A sum of squares for three coupled anharmonic coordinates

(a) A particle in three dimensions has H = −∇² + V with V = 4x⁴ + y²z²/2 + z⁴/2 + 2x²z + x²/2 + 9y² − 4z² (ħ²/2m = 1). E₀ is its lowest energy. Enclose E₀ between a sum of squares and a Gaussian.
(b) As in (a), with V = 4x⁴ + y²z²/2 + z⁴ + 2x²z + x²/2 + 9y² − 4z².
(c) As in (a), with V = 4x⁴ + y²z²/2 + 2z⁴ + 2x²z + x²/2 + 9y² − 4z².

Bounds are rounded outwards (lower ones down, upper ones up). Gaps and percentages come from the rounded numbers as printed.

(a) For any real vector field W, H = ΣAᵢ†Aᵢ + U with Aᵢ = ∂ᵢ + Wᵢ and U = V + div W − |W|². So E₀ ≥ min U.

W = (0, 0, 0) has div W = 0 and |W|² = 0, so
  U = 4x⁴ + y²z²/2 + z⁴/2 + 2x²z + x²/2 + 9y² − 4z²
    = 4(x² − z²/8 − 1/16)² + (7/16)(z² − 65/14)² + (xz + x)² + y²z²/2 + 9y² − 529/56
and E₀ ≥ −529/56 > −9.45.

W = (x, 3y, 0) has div W = 4 and |W|² = x² + 9y², so
  U = 4x⁴ + y²z²/2 + z⁴/2 + 2x²z − x²/2 − 4z² + 4
    = 4(x² − z²/24 + z/12 − 1/4)² + (71/144)(z² + 2z/71 − 306/71)² + (1/3)(xz + 2x)² + y²z²/2 + x²/6 + (59/426)(z + 61/59)² − 1967/354
and E₀ ≥ −1967/354 > −5.56.

W = (x, 3y, z/3 + 1/3) has div W = 13/3 and |W|² = x² + 9y² + z²/9 + 2z/9 + 1/9, so
  U = 4x⁴ + y²z²/2 + z⁴/2 + 2x²z − x²/2 − 37z²/9 − 2z/9 + 38/9
    = 4(x² − z²/24 + z/12 − 11/48)² + (71/144)(z² + 2z/71 − 3039/710)² + (1/3)(xz + 2x)² + y²z²/2 + (11/2130)(z + 158/33)² − 305281/59400
and E₀ ≥ −305281/59400 > −5.14.

Upper bound. Let ψ² be Gaussian with variances (α, β, δ) and mean (0, 0, z₀), so that its kinetic energy is 1/(4α) + 1/(4β) + 1/(4δ). Here ⟨V⟩ = 12α² + z₀²β/2 + βδ/2 + z₀⁴/2 + 3z₀²δ + 3δ²/2 + 2z₀α + α/2 + 9β − 4z₀² − 4δ. With α = 1/4, β = 1/6, δ = 1/6 and z₀ = −11/6, E₀ ≤ (1 + 3/2 + 3/2) + (3/4 + 127/432 + 19105/2592 − 11/12 + 1/8 + 3/2 − 127/9) = −2561/2592 < −0.98.

So −5.14 ≤ E₀ ≤ −0.98, a gap of 55% of the zero-point energy (7.60). Numerically (uncertified) E₀ ≈ −1.193. On the same scale the lower bounds −9.45, −5.56 and −5.14 miss it by 109%, 57% and 52%, and the upper by 2.8%.

(b) W = (x, y, z) has div W = 3 and |W|² = x² + y² + z², so
  U = 4x⁴ + y²z²/2 + z⁴ + 2x²z − x²/2 + 8y² − 5z² + 3
    = 4(x² − z²/8 − 3/16)² + (15/16)(z² − 83/30)² + (xz + x)² + y²z²/2 + 8y² − 259/60
and E₀ ≥ −259/60 > −4.32.

W = (x, 3y, 0) has div W = 4 and |W|² = x² + 9y², so
  U = 4x⁴ + y²z²/2 + z⁴ + 2x²z − x²/2 − 4z² + 4
    = 4(x² − z²/16 + z/8 − 1/8)² + (63/64)(z² + 2z/63 − 46/21)² + (1/2)(xz + x)² + y²z²/2 + (47/252)(z + 33/47)² − 165/188
and E₀ ≥ −165/188 > −0.88.

W = (3x/2, 3y, z/2 + 1/2) has div W = 5 and |W|² = 9x²/4 + 9y² + z²/4 + z/2 + 1/4, so
  U = 4x⁴ + y²z²/2 + z⁴ + 2x²z − 7x²/4 − 17z²/4 − z/2 + 19/4
    = 4(x² − z²/32 + 3z/16 − 1/4)² + (255/256)(z² + 2z/85 − 584/255)² + (1/4)(xz + x)² + y²z²/2 + (37/340)(z − 3/37)² − 161/222
and E₀ ≥ −161/222 > −0.73.

Upper bound. Here ⟨V⟩ = 12α² + z₀²β/2 + βδ/2 + z₀⁴ + 6z₀²δ + 3δ² + 2z₀α + α/2 + 9β − 4z₀² − 4δ. With α = 1/4, β = 1/6, δ = 1/4 and z₀ = −7/6, E₀ ≤ (1 + 3/2 + 1) + (3/4 + 29/216 + 2645/648 − 7/12 + 1/8 + 3/2 − 58/9) = 1985/648 < 3.07.

So −0.73 ≤ E₀ ≤ 3.07, a gap of 53% of the zero-point energy (7.17). Numerically (uncertified) E₀ ≈ 2.823. On the same scale the lower bounds −4.32, −0.88 and −0.73 miss it by 100%, 52% and 50%, and the upper by 3.4%.

(c) W = (x, y, z) has div W = 3 and |W|² = x² + y² + z², so
  U = 4x⁴ + y²z²/2 + 2z⁴ + 2x²z − x²/2 + 8y² − 5z² + 3
    = 4(x² − z²/8 − 3/16)² + (31/16)(z² − 83/62)² + (xz + x)² + y²z²/2 + 8y² − 19/31
and E₀ ≥ −19/31 > −0.62.

W = (3x/2, 3y, z/2) has div W = 5 and |W|² = 9x²/4 + 9y² + z²/4, so
  U = 4x⁴ + y²z²/2 + 2z⁴ + 2x²z − 7x²/4 − 17z²/4 + 5
    = 4(x² − z²/8 − 11/32)² + (31/16)(z² − 147/124)² + (xz + x)² + y²z²/2 + 895/496
and E₀ ≥ 895/496 > 1.80.

W = (3x/2, 3y, z/2 + 1/4) has div W = 5 and |W|² = 9x²/4 + 9y² + z²/4 + z/4 + 1/16, so
  U = 4x⁴ + y²z²/2 + 2z⁴ + 2x²z − 7x²/4 − 17z²/4 − z/4 + 79/16
    = 4(x² − z²/16 + z/8 − 9/32)² + (127/64)(z² + 2z/127 − 297/254)² + (1/2)(xz + x)² + y²z²/2 + (95/508)(z + 53/190)² + 1439/760
and E₀ ≥ 1439/760 > 1.89.

W = (3x/2, 3y, x² + z) has div W = 11/2 and |W|² = x⁴ + 2x²z + 9x²/4 + 9y² + z², so
  U = 3x⁴ + y²z²/2 + 2z⁴ − 7x²/4 − 5z² + 11/2
    = 3(x² − 7/24)² + 2(z² − 5/4)² + y²z²/2 + 407/192
and E₀ ≥ 407/192 > 2.11.

Upper bound. Here ⟨V⟩ = 12α² + z₀²β/2 + βδ/2 + 2z₀⁴ + 12z₀²δ + 6δ² + 2z₀α + α/2 + 9β − 4z₀² − 4δ. With α = 1/6, β = 1/6, δ = 1/3 and z₀ = −1/3, E₀ ≤ (3/2 + 3/2 + 3/4) + (1/3 + 1/27 + 92/81 − 1/9 + 1/12 + 3/2 − 16/9) = 401/81 < 4.96.

So 2.11 ≤ E₀ ≤ 4.96, a gap of 43% of the zero-point energy (6.64). Numerically (uncertified) E₀ ≈ 4.499. On the same scale the lower bounds −0.62, 1.80, 1.89 and 2.11 miss it by 77%, 41%, 39% and 36%, and the upper by 6.9%.